Which solvable potential comes closest to a Coulomb-plus-square-root potential for bottomonium?

In the continuum in three dimensions, H = −0.2∇² + V(r), in GeV and GeV⁻¹, for two quarks of mass 5, with V(r) = −0.35/r + 0.7√r. With n radial nodes, bound the levels (n = 1, ℓ = 0), (n = 0, ℓ = 2), (n = 1, ℓ = 1) and (n = 2, ℓ = 0) by pointwise comparison with solvable potentials. Errors, in brackets, are relative to the kinetic energy.

Bounds are rounded outwards (lower ones down, upper ones up). Errors and the gap come from the printed numbers.

Let U be V plus the centrifugal term. If U − W ≥ c everywhere, min–max puts each level above c plus W's level, and U − W ≤ c puts it below. Each c is proved in interval arithmetic, for rounded parameters. Only some of the forms tried are listed. On each side the last is the best, leaving aside any that barely improves on a simpler one. Errors are measured from the middle of the node count's interval.

For n = 1, ℓ = 0, U = −0.35/r + 0.7√r, and a validated node count gives 1.1646 < E < 1.1647, with a kinetic energy near 0.380.
- The Coulomb form, W = 0.2[s(s − 1)/r² − b/r], has the level 0.2[−b²/(2n + 2s)²]. With s = 1 and b = 5.12: W = −1.024/r and U − W ≥ 1.3063, tightest at r ≈ 1.5. Adding 0.2[−(5.12/4)²] ≈ −0.3277 gives E ≥ 0.978 (49%).
- The Pöschl–Teller form, W = 0.2[α²s(s − 1)/sinh²(αr) − α²b(b + 1) sech²(αr)], has the level 0.2[−α²(b − s − 2n)²] if b > s + 2n. With α = 0.67, s = 0.68 and b = 3.73: W = −0.019536128/sinh²(0.67r) − 1.583979562 sech²(0.67r) and U − W ≥ 1.1767, tightest at r ≈ 0.23 and 2.4. Adding 0.2[−(0.67·1.05)²] ≈ −0.0990 gives E ≥ 1.077 (23%).
- From below, the search found no gain from moving s away from 1 in the Coulomb form.
- The oscillator form, W = 0.2[s(s − 1)/r² + b²r²], has the level 0.2[b(4n + 2s + 1)]. With s = 1 and b = 0.5: W = 0.05r² and U − W ≤ 0.6564, tightest at r ≈ 2.6. Adding 0.2[0.5·7] ≈ 0.7000 gives E ≤ 1.357 (51%).
- The trigonometric Rosen–Morse form, W = 0.2[s(s − 1)α²/sin²(αr) − bα cot(αr)], has the level 0.2[−b²/(2n + 2s)² + α²(n + s)²] inside a wall at π/α. With α = 0.59, s = 1.22 and b = 3.59: W = 0.018686008/sin²(0.59r) − 0.42362 cot(0.59r) and U − W ≤ 0.9931, tightest at r ≈ 0.35 and 2.8. Adding 0.2[1.3098² − (3.59/4.44)²] ≈ 0.2124 gives E ≤ 1.206 (11%).
- From above, the search found no gain from moving s away from 1 in the oscillator form.
The gap is 34%. This is how far the two best curves lie from U:
r | 0.29 | 1.3 | 2.4 | 3.2 | 4.1
probability inside r | 2% | 15% | 51% | 85% | 98%
Pöschl–Teller, below | 0.030 | 0.176 | 0.0002 | 0.052 | 0.181
trigonometric Rosen–Morse, above | 0.016 | 0.064 | 0.008 | 0.010 | 0.184

For n = 0, ℓ = 2, U = −0.35/r + 0.7√r + 1.2/r², and a validated node count gives 1.30256 < E < 1.30257, with a kinetic energy near 0.352.
- Coulomb, with s = 3 and b = 7.81: W = 1.2/r² − 1.562/r and U − W ≥ 1.5885, tightest at r ≈ 2.3. Adding 0.2[−(7.81/6)²] ≈ −0.3389 gives E ≥ 1.249 (15%).
- Pöschl–Teller, with α = 0.29, s = 2.55 and b = 7.33: W = 0.06648105/sinh²(0.29r) − 1.027010698 sech²(0.29r) and U − W ≥ 1.68184, tightest at r ≈ 1.6 and 3.2. Adding 0.2[−(0.29·4.78)²] ≈ −0.38431 gives E ≥ 1.2975 (1.4%).
- Oscillator, with s = 3 and b = 0.505: W = 1.2/r² + 0.051005r² and U − W ≤ 0.6494, tightest at r ≈ 2.6. Adding 0.2[0.505·7] ≈ 0.7070 gives E ≤ 1.357 (15%).
- Trigonometric Rosen–Morse, with α = 0.35, s = 3.58 and b = 8.32: W = 0.2262918/sin²(0.35r) − 0.5824 cot(0.35r) and U − W ≤ 1.26261, tightest at r ≈ 1.6 and 3.2. Adding 0.2[1.253² − (8.32/7.16)²] ≈ 0.04395 gives E ≤ 1.3066 (1.1%).

For n = 1, ℓ = 1, U = −0.35/r + 0.7√r + 0.4/r², and a validated node count gives 1.4056 < E < 1.4057, with a kinetic energy near 0.376.
- Coulomb, with s = 2 and b = 7.81: W = 0.4/r² − 1.562/r and U − W ≥ 1.5885, tightest at r ≈ 2.3. Adding 0.2[−(7.81/6)²] ≈ −0.3389 gives E ≥ 1.249 (42%).
- Pöschl–Teller, with α = 0.32, s = 1.58 and b = 7.14: W = 0.018767872/sinh²(0.32r) − 1.190289408 sech²(0.32r) and U − W ≥ 1.6453, tightest at r ≈ 0.89 and 3.7. Adding 0.2[−(0.32·3.56)²] ≈ −0.2596 gives E ≥ 1.385 (5.5%).
- Oscillator, with s = 2 and b = 0.412: W = 0.4/r² + 0.0339488r² and U − W ≤ 0.7959, tightest at r ≈ 3.3. Adding 0.2[0.412·9] ≈ 0.7416 gives E ≤ 1.538 (35%).
- Trigonometric Rosen–Morse, with α = 0.38, s = 2.5 and b = 6.79: W = 0.1083/sin²(0.38r) − 0.51604 cot(0.38r) and U − W ≤ 1.256, tightest at r ≈ 0.93 and 3.8. Adding 0.2[1.33² − (6.79/7)²] ≈ 0.1656 gives E ≤ 1.422 (4.3%).

For n = 2, ℓ = 0, U = −0.35/r + 0.7√r, and a validated node count gives 1.4982 < E < 1.4983, with a kinetic energy near 0.403.
- Coulomb, with s = 1 and b = 7.79: W = −1.558/r and U − W ≥ 1.5868, tightest at r ≈ 2.3. Adding 0.2[−(7.79/6)²] ≈ −0.3371 gives E ≥ 1.249 (62%).
- Pöschl–Teller, with α = 0.45, s = 0.65 and b = 6.28: W = −0.00921375/sinh²(0.45r) − 1.8515952 sech²(0.45r) and U − W ≥ 1.5003, tightest at r ≈ 0.24 and 3.7. Adding 0.2[−(0.45·1.63)²] ≈ −0.1076 gives E ≥ 1.392 (26%).
- Oscillator, with s = 1 and b = 0.358: W = 0.0256328r² and U − W ≤ 0.9028, tightest at r ≈ 3.9. Adding 0.2[0.358·11] ≈ 0.7876 gives E ≤ 1.691 (48%).
- Trigonometric Rosen–Morse, with α = 0.42, s = 1.44 and b = 4.98: W = 0.022353408/sin²(0.42r) − 0.41832 cot(0.42r) and U − W ≤ 1.2464, tightest at r ≈ 0.46 and 4.3. Adding 0.2[1.4448² − (4.98/6.88)²] ≈ 0.3127 gives E ≤ 1.560 (15%).

By these comparisons, the step from (n = 1, ℓ = 0) up to (n = 0, ℓ = 2) is between 0.09 and 0.23, which proves their order.